Six-state clock model on the hexagonal lattice of chains, with J₁, J₂ and J₃

The infinite hexagonal lattice of chains consists of the integer points (x, y, z), with metric R² = 3x² + 3xy + 3y² + 2z². Each site has an angle φ that is a multiple of 60°, and H = Σ 2J cos(φᵢ − φⱼ), counting each pair once, with couplings labelled by symmetry class.

class | R² | example | pairs per site
1 | 2 | (0,0,0) to (0,0,1) | 1
2 | 3 | (0,0,0) to (1,0,0) | 3
3 | 5 | (0,0,0) to (1,0,1) | 6

Bound the ground-state energy per site, E₀, for (J₁, J₂, J₃) = (−5, −2, 1), (−5, 3, −1) and (3, 1, −2).

With spatial averages C = ⟨2cos(φᵢ − φⱼ)⟩, the energy per site is E = J₁C₁ + 3J₂C₂ + 6J₃C₃. An inequality that holds in every state of a small cluster can be averaged over all the cluster's symmetry images. That makes it a linear constraint on these moments in any configuration, periodic or not. Below, a, b, c, … are the values on a cluster's sites, in order, and brackets give the classes of their pairs. Each step adds a constraint that the last optimum violates, and minimizes E again. The steps were picked from a wider search, with the final certificate known.

For (−5, −2, 1), E = −5C₁ − 6C₂ + 6C₃. Term by term, E ≥ −34 at the moments (C₁, C₂, C₃) = (2, 2, −2).
On the right triangle a (0,0,0), b (1,0,0), c (0,0,1) [ac in class 1; ab in 2; bc in 3], with [ab] for 2cos(a − b), −2[ab] − [ac] + [bc] ≥ −4 in all 6³ states, so L₁ = 4 − C₁ − 2C₂ + C₃ ≥ 0. It was −4 at the last optimum; now linear programming gives E ≥ −22 at (2, 0, −2).
On the sites of L₁, −[ab] − [ac] + 2[bc] ≥ −4 in all 6³ states, so L₂ = 4 − C₁ − C₂ + 2C₃ ≥ 0. It was −2; now E ≥ −18 at (2, 2/3, −2/3).
On the sites of L₁, −[ab] − 2[ac] + [bc] ≥ −4 in all 6³ states, so L₃ = 4 − 2C₁ − C₂ + C₃ ≥ 0. It was −4/3; now E ≥ −17 at (1, 1, −1).
On the rectangle a (0,0,0), b (1,0,0), c (0,0,1), d (1,0,1) [ac, bd in 1; ab, cd in 2; ad, bc in 3], −[ab] − [ac] + [ad] + [bc] − [bd] − [cd] ≥ −4 in all 6⁴ states, so L₄ = 2 − C₁ − C₂ + C₃ ≥ 0. It was −1; now E ≥ −14 at (−2, 2, −2).
The certificate is E + 14 = 5L₄ + (2 − C₂) + (2 + C₃), in which no term is negative. From above, a search of periodic cells suggests φ = 180° where z ≡ 0 mod 2; otherwise φ = 0° (2-site cell). Per cell 2cos(φᵢ − φⱼ) sums to −4 over 2, 12 over 6 and −24 over 12 pairs, which matches the optimum, so E₀ = −14.
Relative to the ordering energy (a uniformly random configuration’s energy minus this one’s), 14, the gap went 143%, 57%, 29%, 21%, 0, and dropping one constraint reopens it to 21% (L₄). For general couplings the multipliers are −J₁ on L₄, J₁ − 3J₂ on (2 − C₂) and J₁ + 6J₃ on (2 + C₃). Varying J₂ alone, the proof holds for J₂ ≤ −5/3.

For (−5, 3, −1), E = −5C₁ + 9C₂ − 6C₃. With L₁ to L₄, E ≥ −40 at (2, −2, 2).
On the sites of L₁, [ab] − 2[ac] − [bc] ≥ −4 in all 6³ states, so L₅ = 4 − 2C₁ + C₂ − C₃ ≥ 0. It was −4; now E ≥ −30 at (0, −2, 2).
On (0,0,0), (1,0,0), (0,1,0) [all pairs in class 2], [ab] + [ac] + [bc] ≥ −3 in all 6³ states, so L₆ = 1 + C₂ ≥ 0. It was −1; now E ≥ −47/2 at (1/2, −1, 2).
On (0,0,0), (0,1,0), (1,0,1) [ab in 2; ac, bc in 3], 2[ab] − 3[ac] − 3[bc] ≥ −8 in all 6³ states, so L₇ = 4 + C₂ − 3C₃ ≥ 0. It was −3; now E ≥ −20 at (1, −1, 1).
On a (0,0,0), b (1,0,0), c (0,1,0), d (0,0,1), e (1,0,1), add these lines, whose means follow the arrows:
  −2([ad] + [be]) → −4C₁
  2([ab] + [de]) + [ac] + [bc] → 6C₂
  −([cd] + [ce]) − 2([ae] + [bd]) → −6C₃
Over 6⁵ states the least sum is −8, so L₈ = 4 − 2C₁ + 3C₂ − 3C₃ ≥ 0. It was −4; now E ≥ −13 at (2, −1, −1).
The certificate is E + 13 = 3L₆ + 2L₈ + (2 − C₁). Take φ = 240° where x − y ≡ 0 mod 3; φ = 120° for 2; otherwise φ = 0° (3-site cell). Per cell 2cos(φᵢ − φⱼ) sums to 6 over 3, −9 over 9 and −18 over 18 pairs, which matches the optimum, so E₀ = −13.
Relative to the ordering energy, 13, the gap went 208%, 131%, 81%, 54%, 0, and dropping one constraint reopens it to 23% (L₆) or 54% (L₈). The simpler choice of φ = 0° everywhere has moments (2, 2, 2), so the certificate's nonzero term is L₆ = 3, and it lies 3·3 = 9 above the lower bound.

For (3, 1, −2), E = 3C₁ + 3C₂ − 12C₃. With L₁ to L₈, E ≥ −24 at (−2, 2, 2).
On the sites of L₁, −[ab] + 2[ac] − [bc] ≥ −4 in all 6³ states, so L₉ = 4 + 2C₁ − C₂ − C₃ ≥ 0. It was −4; now E ≥ −21 at (−2, −1, 1).
The certificate is E + 21 = (15/4)L₇ + (3/4)L₉ + (3/2)(2 + C₁). Take φ = 300° where 2x − 2y + 3z ≡ 0 mod 6; φ = 240° for 5; φ = 180° for 4; φ = 120° for 3; φ = 60° for 2; otherwise φ = 0° (6-site cell). Per cell 2cos(φᵢ − φⱼ) sums to −12 over 6, −18 over 18 and 36 over 36 pairs, which matches the optimum, so E₀ = −21.
Relative to the ordering energy, 21, the gap went 14%, 0, and dropping one constraint reopens it to 29% (L₇) or 14% (L₉). As C₂ = −1 + (1/4)L₇ − (3/4)L₉ + (3/2)(2 + C₁), any configuration within ε of E₀ has −1 − ε ≤ C₂ ≤ −1 + ε.

The searches whose results were kept took 0.2 s.